Lowest level of a hexomino with free and attractive walls

· A B ·
C D E F

In the union of these 6 unit squares, a particle has the energy ∫|∇ψ|² + ∮αψ², so that ∂ψ/∂n + αψ = 0 on the boundary. Here α = −1 along the right of B and the right of F; and α = 0 (free, or Neumann) on every other wall. Bound the lowest eigenvalue λ, in the continuum. Where is the coarse lower bound's slack?

Bounds are rounded outwards (lower ones down, upper ones up). Gaps come from the printed bounds.

A constant ψ gives λ ≤ (−1×2)/6 = −1/3. Along a straight run of squares, the energy per unit probability is at least the lowest level of an interval with the same length and end coefficients.

direction | runs | length | α at the ends | level ≥
along x | AB | 2 | −1, 0 | −1.0665
along x | CDEF | 4 | −1, 0 | −1.0014
along y | AD, BE | 2 | 0, 0 | 0
along y | C, F | 1 | 0, 0 | 0

No square's two runs are cheaper than A's, so slicing gives λ ≥ −1.0665.

From above, try a piecewise bilinear ψ with these corner values:

 ·  1  2  5  ·
 1  1  2  5 14
 1  1  2  5 14

Summed over A to F, ∫|∇ψ|² = (6 + 54 + 0 + 6 + 54 + 486)/6 = 101 and ∫ψ² = (84 + 468 + 36 + 84 + 468 + 3492)/36 = 386/3. The integral of ψ² is 221 where α = −1. So λ ≤ −180/193 ≤ −0.9326.

Hersch's method gives each shared edge its own number p, and adds p∫ψ² over that edge to the energy on one side and −p∫ψ² on the other, which changes nothing in total. Each square then separates into intervals with these Robin coefficients at their ends (α at walls), and λ is at least the lowest square's level. The table gives each interval's two coefficients and its ground state, with rounded constants and coordinates measured within the square, and adds up the exact levels, each rounded down.

square | x ends: ground state | y ends: ground state | level ≥
A | (0, −0.853): cosh(1.08x) | (0.159, 0): cos(0.388(1−y)) | −1.1598 + 0.1509 = −1.0089
B | (0.853, −1): cosh(1.02x + 1.2) | (0.04, 0): cos(0.199(1−y)) | −1.0481 + 0.0394 = −1.0087
C | (0, −0.767): cosh(1.00x) | (0, 0): 1 | −1.0092
D | (0.767, −0.891): cosh(0.917x + 1.2) | (0, −0.159): cosh(0.410y) | −0.8404 − 0.1678 = −1.0082
E | (0.891, −0.97): cosh(0.983x + 1.5) | (0, −0.04): cosh(0.201y) | −0.9673 − 0.0406 = −1.0079
F | (0.97, −1): cosh(1.00x + 2.0) | (0, 0): 1 | −1.0095

Hence λ ≥ −1.0095, set by F. Subdividing tightens this. Each row below uses the optimal p on its grid for the lower bound, and Rayleigh–Ritz with piecewise biquadratic functions for the upper one. Graded parts grow as 1:3:5:… from both ends.

parts per side | numbers p | functions | lower | upper | gap/(−upper) | time
1 | 6 | 37 | −1.0092 | −1.0075 | 0.17% | 7 ms
2 equal | 36 | 121 | −1.00896 | −1.00870 | 0.026% | 10 ms
4 graded | 168 | 433 | −1.008861 | −1.008794 | 0.0066% | 20 ms
8 graded | 720 | 1633 | −1.008830 | −1.008815 | 0.0015% | 70 ms
16 graded | 2976 | 6337 | −1.0088208 | −1.0088173 | 0.00035% | 0.3 s

With undivided squares, the best p makes all 6 levels equal, and their Lagrange multipliers act as probabilities. On the best trial state the 6 inequalities have a total slack of −1.0088173 − (−1.0092) ≈ 0.00038. The shares, uncertified, are:

square | multiplier | trial probability | slack
F | 74.2% | 74.4% | 2.5%
B | 11.1% | 11.0% | 1.7%
E | 10.5% | 10.5% | 3.5%
A | 2.1% | 2.0% | 50.4%
D | 1.7% | 1.7% | 32.5%
C | 0.4% | 0.4% | 9.4%